Three qubits on a chain with YY coupling, and one mode with bond coupling

With Pauli matrices X, Y, Z and an untruncated oscillator a, in units of a's quantum,
H = 0.5(Z₁ + Z₂ + Z₃) + Y₁Y₂ + Y₂Y₃ + a†a + 0.8(Y₁Y₂ − Y₂Y₃)(a + a†).
Bound the ground energy E from below, by sums of squares and by constraints on the ground state's moments.

Bounds are rounded outwards (lower ones down, upper ones up). Gaps and percentages come from the printed numbers, unless stated otherwise.

H is real and commutes with Z₁Z₂Z₃ and the relabelling (3 → 1, 1 → 3, a → −a). A Ritz state with up to 16 quanta gives E ≤ −2.83351, which is S ≈ 0.430 below the uncoupled level at −2.4032. Dropping the square A†A with A = 0.8(Y₁Y₂ − Y₂Y₃) + a leaves −1.28 + 0.5(Z₁ + Z₂ + Z₃) + Y₁Y₂ + Y₂Y₃ + 1.28Y₁Y₃, so E ≥ −3.5461, a gap of 1.7 S.

Any other squares A†A may be dropped too, if what remains acts on the qubits alone. Letting A combine a, a† and qubit operators of the same symmetry gives −2.9465, closing 84% of that gap. Further terms in A, the best pair first, with the runners-up in brackets:
Y₁Y₃a and Y₁Y₃a†: −2.8982, 91% closed (in their place, the pair with Z₂a would reach about −2.9100 and that with Z₁Z₃a −2.9100).
Z₂a and Z₂a†: −2.8714, 95% closed (in their place, the pair with Y₁Z₂Y₃a would reach about −2.8714 and that with X₁X₃a −2.8723).

Pruned and rounded, such a certificate is H = R + Σ Qᵢⱼvᵢ†vⱼ, with Q positive semidefinite and given by its lower triangle:
v = (i(X₁Y₂ − Y₂X₃), i(Y₁X₂ − X₂Y₃), Y₁Y₂ − Y₂Y₃, i(X₁Y₃ − Y₁X₃), i(Y₁X₂Z₃ − Z₁X₂Y₃), a, a†, Y₁Y₃a, Y₁Y₃a†),
Q = [0.029; 0.013, 0.01; 0.121, 0.042, 0.652; −0.016, −0.008, −0.071, 0.012; −0.021, −0.01, −0.09, 0.012, 0.017; 0.071, 0.019, 0.433, −0.042, −0.053, 0.425; 0.071, 0.038, 0.281, −0.042, −0.053, 0.121, 0.205; −0.04, −0.004, −0.293, 0.024, 0.03, −0.104, −0.104, 0.293; 0.04, 0.015, 0.207, −0.024, −0.03, 0.104, 0.104, −0.121, 0.077].
Expanding reproduces H's terms with oscillators, for example:
Y₁Y₂a: 0.433 + 0.281 + 0.293 − 0.207 = 0.8
a†a: 0.425 + 0.205 + 0.293 + 0.077 = 1
Z₁a: 0.024 − 0.024 = 0
X₁X₂a: 0.03 − 0.03 = 0
iX₁Y₂a: −0.071 + 0.071 = 0
iY₁X₂a: −0.019 + 0.038 − 0.004 − 0.015 = 0
iX₁Y₃a: 0.042 − 0.042 = 0
iY₁X₂Z₃a: 0.053 − 0.053 = 0
Y₁Y₂Z₃a: 0.04 − 0.04 = 0
a²: 0.121 − 0.121 = 0
What remains is R = −1.722 + 0.278(Z₁ + Z₃) + 0.332Z₂ − 0.016(X₁X₂ + X₂X₃) + 1.032(Y₁Y₂ + Y₂Y₃) + 0.154(Z₁Z₂ + Z₂Z₃) + 0.092X₁X₃ + 1.116Y₁Y₃ + 0.024Z₁Z₃ + 0.024(X₁X₂Z₃ + Z₁X₂X₃) + 0.142(Y₁Y₂Z₃ + Z₁Y₂Y₃) + 0.252Y₁Z₂Y₃ + 0.084Z₁Z₂Z₃, whose lowest eigenvalue gives E ≥ −2.958. This short version closes 83% of the first gap.

Allowing every A that is linear in the oscillator is the same as minimizing ⟨H⟩ over moments of degree 2 with all ⟨A†A⟩ ≥ 0, and gives −2.8390. An eigenstate also has ⟨[H, O]⟩ = 0, which that optimum violates. Of the most violated cases, these four gain most, with shares from unrounded bounds:
[H, Y₁Y₂a²] = −1.6a + 1.6Y₁Y₃a − i(X₁Y₂a² + Y₁X₂a²) − 2Y₁Y₂a² has the mean −0.035. Imposed alone, it closes 9.2% of what is left.
[H, X₁X₂Z₃a²] = 1.6(X₁Z₂X₃a + Z₁Z₂Z₃a) − 2X₁X₂Z₃a² + i(X₁Y₂Z₃a² + Y₁X₂Z₃a²) has the mean −0.035. Imposed alone, it closes 9.2% of what is left.
[H, Y₁Y₃a²] = 1.6(Y₁Y₂a − Y₂Y₃a) − i(X₁Y₃a² + Y₁X₃a²) − 2Y₁Y₃a² has the mean 0.066. Imposed alone, it closes 6.0% of what is left.
[H, X₁Z₂X₃a²] = 1.6(X₁X₂Z₃a − Z₁X₂X₃a) − 2X₁Z₂X₃a² + i(X₁Z₂Y₃a² + Y₁Z₂X₃a²) has the mean 0.066. Imposed alone, it closes 6.0% of what is left.
A ground state has ⟨O†[H, O]⟩ ≥ 0 as well, since O cannot lower its energy. One case limits the fourth moment:
O = a²: ⟨1.6(Y₁Y₂a†²a − Y₂Y₃a†²a) + 2a†²a²⟩ ≤ 0.

In the table O runs over the products whose commutator fits the degree, and ⟨Oᵢ†[H, Oⱼ]⟩ is a positive matrix. A row keeps the bound from a subset of its constraints if that came out higher.
constraints | moments | lower bound | gap/S | time
degree 2: squares | 59 | −2.8390 | 0.013 | 10 ms
and [H, O] | 59 | −2.8348 | 0.0030 | 10 ms
and O†[H, O] | 59 | −2.8348 | 0.0030 | 0.1 s
degree 4: squares alone | 137 | −2.8390 | 0.013 | 80 ms
and O†[H, O] for O = a² | 137 | −2.8351 | 0.0037 | 60 ms
and [H, O] | 137 | −2.83408 | 0.0013 | 60 ms
and O†[H, O] | 137 | −2.83408* | 0.0013 | 2 s
*Proved, but the solver was too inaccurate to tell whether these constraints give more.
Squares of degree 4 alone gain nothing, as their quartic terms cannot cancel. The solver's residuals are bounded with the ground state's ‖aᵏψ‖ ≤ 1.6ᵏ, which follows from taking those powers for O. Maximizing ⟨H⟩ under the last row's constraints gives E ≤ −2.820 with no trial state.

With ⟨H⟩ held below the Ritz bound, the sixth row encloses these moments of the equal mixture of ground states:
moment | first row's optimum (uncertified) | proved
⟨Z₁⟩ | −0.486 | [−0.478, −0.470]
⟨Z₂⟩ | −0.289 | [−0.291, −0.283]
⟨Y₁Y₂⟩ | −0.209 | [−0.20, −0.18]
⟨Y₁Y₂a⟩ | −1.016 | [−1.06, −1.03]
⟨a²⟩ | 1.625 | [1.65, 1.70]
⟨a†a⟩ | 1.459 | [1.48, 1.54]